Two spinless fermions on a ring with a sideways force

Two spinless fermions (ħ = m = 1) move in the continuum on a ring of circumference 16, with −8 ≤ x ≤ 8, in the potential v(x) = −0.5 cos(πx/8). They have the Rydberg-dressed repulsion w(r) = 2/[1 + (r/2)⁶] along the chord r = (16/π)|sin(πΔx/16)|. E is the lowest level without flux. What does a flux Φ of half a quantum do?

Bounds, including those on w and one-particle levels, are rounded outwards (lower ones down, upper ones up). Gaps come from the printed numbers.

The lowest one-particle levels are:
Φ | orbital | free wavenumber | energy to first order in v | certified at least
0 | 1 | 0 | 0 + 0 | −0.367
0 | 2, 3 | ±(1/8)π | 0.077 + 0 ± 0 | −0.110, 0.122
0 | 4, 5 | ±(1/4)π | 0.308 + 0 ± 0 | 0.334, 0.459
0 | 6, 7 | ±(3/8)π | 0.694 + 0 ± 0 | 0.738, 0.747
½ | 1, 2 | ±(1/16)π | 0.019 + 0 ± 0.250 | −0.367, −0.110
½ | 3, 4 | ±(3/16)π | 0.173 + 0 ± 0 | 0.124, 0.318
Dropping w gives E ≥ −0.367 − 0.110 = −0.477, and w ≥ w(16/π) ≥ 0.007 raises that to −0.470.

A preliminary trial state gives E ≤ −0.23. Bazley's inequality w ≥ P[P(w + c)⁻¹P]⁻¹P − c holds for any projection P and shift c > 0. If P keeps the orbital products with energy under the cutoff −0.23 + c, all others stay at or above −0.23, and a finite matrix gives the bound. For the orbitals (1,2) alone, ⟨w⟩ ≈ 0.942 − 0.422 ≈ 0.520 would become 1/1.884 − 0.3 ≈ 0.231 at c = 0.3. The cutoff 0.07 keeps (1,2), (1,3), (1,4) and (2,3), where 1/(w + 0.3) ≈ [[1.884, 0, 0.418, 0.687], [0, 2.004, 0, 0], [0.418, 0, 2.217, 0.208], [0.687, 0, 0.208, 2.373]]. From unrounded entries and orbital energies, H becomes [[−0.1608, 0, −0.1001, −0.1692], [0, −0.0446, 0, 0], [−0.1001, 0, 0.1389, −0.0122], [−0.1692, 0, −0.0122, 0.1846]], which gives −0.255. The best trial state's main configurations in the first eight orbitals have these uncertified weights.
orbitals | energy | in that matrix's lowest state | in the best trial state
(1,2) | −0.367 − 0.110 = −0.477 | 0.8158 | 0.7441
(2,3) | −0.110 + 0.122 = 0.012 | 0.1261 | 0.1660
(1,4) | −0.367 + 0.334 = −0.033 | 0.0581 | 0.0758
(3,4) | 0.122 + 0.334 = 0.456 | left out | 0.0061
(2,5) | −0.110 + 0.459 = 0.349 | left out | 0.0043
(1,6) | −0.367 + 0.738 = 0.371 | left out | 0.0012
(2,7) | −0.110 + 0.747 = 0.637 | left out | 0.0009
all others | – | under 0.0005 | 0.0016

Rayleigh–Ritz gives upper bounds, and gaps are relative to w's effect, 0.238.
c | cutoff | states | lower | upper | gap | time
0.3 | 0.07 | 4 | −0.255 | −0.226 | 12% | 40 ms
1 | 0.77 | 13 | −0.2406 | −0.2367 | 1.6% | 40 ms
3 | 2.77 | 54 | −0.23949 | −0.23882 | 0.28% | 50 ms
10 | 9.77 | 191 | −0.2392782 | −0.2392722 | 0.0025% | 0.096 s
So −0.2392782 ≤ E ≤ −0.2392722. The trial state has ⟨w⟩ ≈ 0.108 and largest natural occupations 0.963, 0.963, 0.037, 0.037.

The same method encloses the other state.
state | bound without w | main orbitals and weight | lower | upper | minus E
lowest level at Φ = ½ | −0.477 | (1,2), 74% | −0.2400913 | −0.2400854 | [−0.0008191, −0.0008072]
The flux lowers the ground state by between 0.0008072 and 0.0008191.

Other repulsions give:
w | ground state at Φ = 0 | at Φ = ½ | shift
0.2/[1 + (r/2)⁶] | [−0.42854, −0.42853] | [−0.42867, −0.42866] | [−0.00014, −0.00012]
0.5/[1 + (r/2)⁶] | [−0.37394, −0.37393] | [−0.37416, −0.37415] | [−0.00023, −0.00021]
1/[1 + (r/2)⁶] | [−0.31166, −0.31165] | [−0.31208, −0.31206] | [−0.00043, −0.00040]
3/[1 + (r/2)⁶] | [−0.19491, −0.19490] | [−0.19610, −0.19608] | [−0.00120, −0.00117]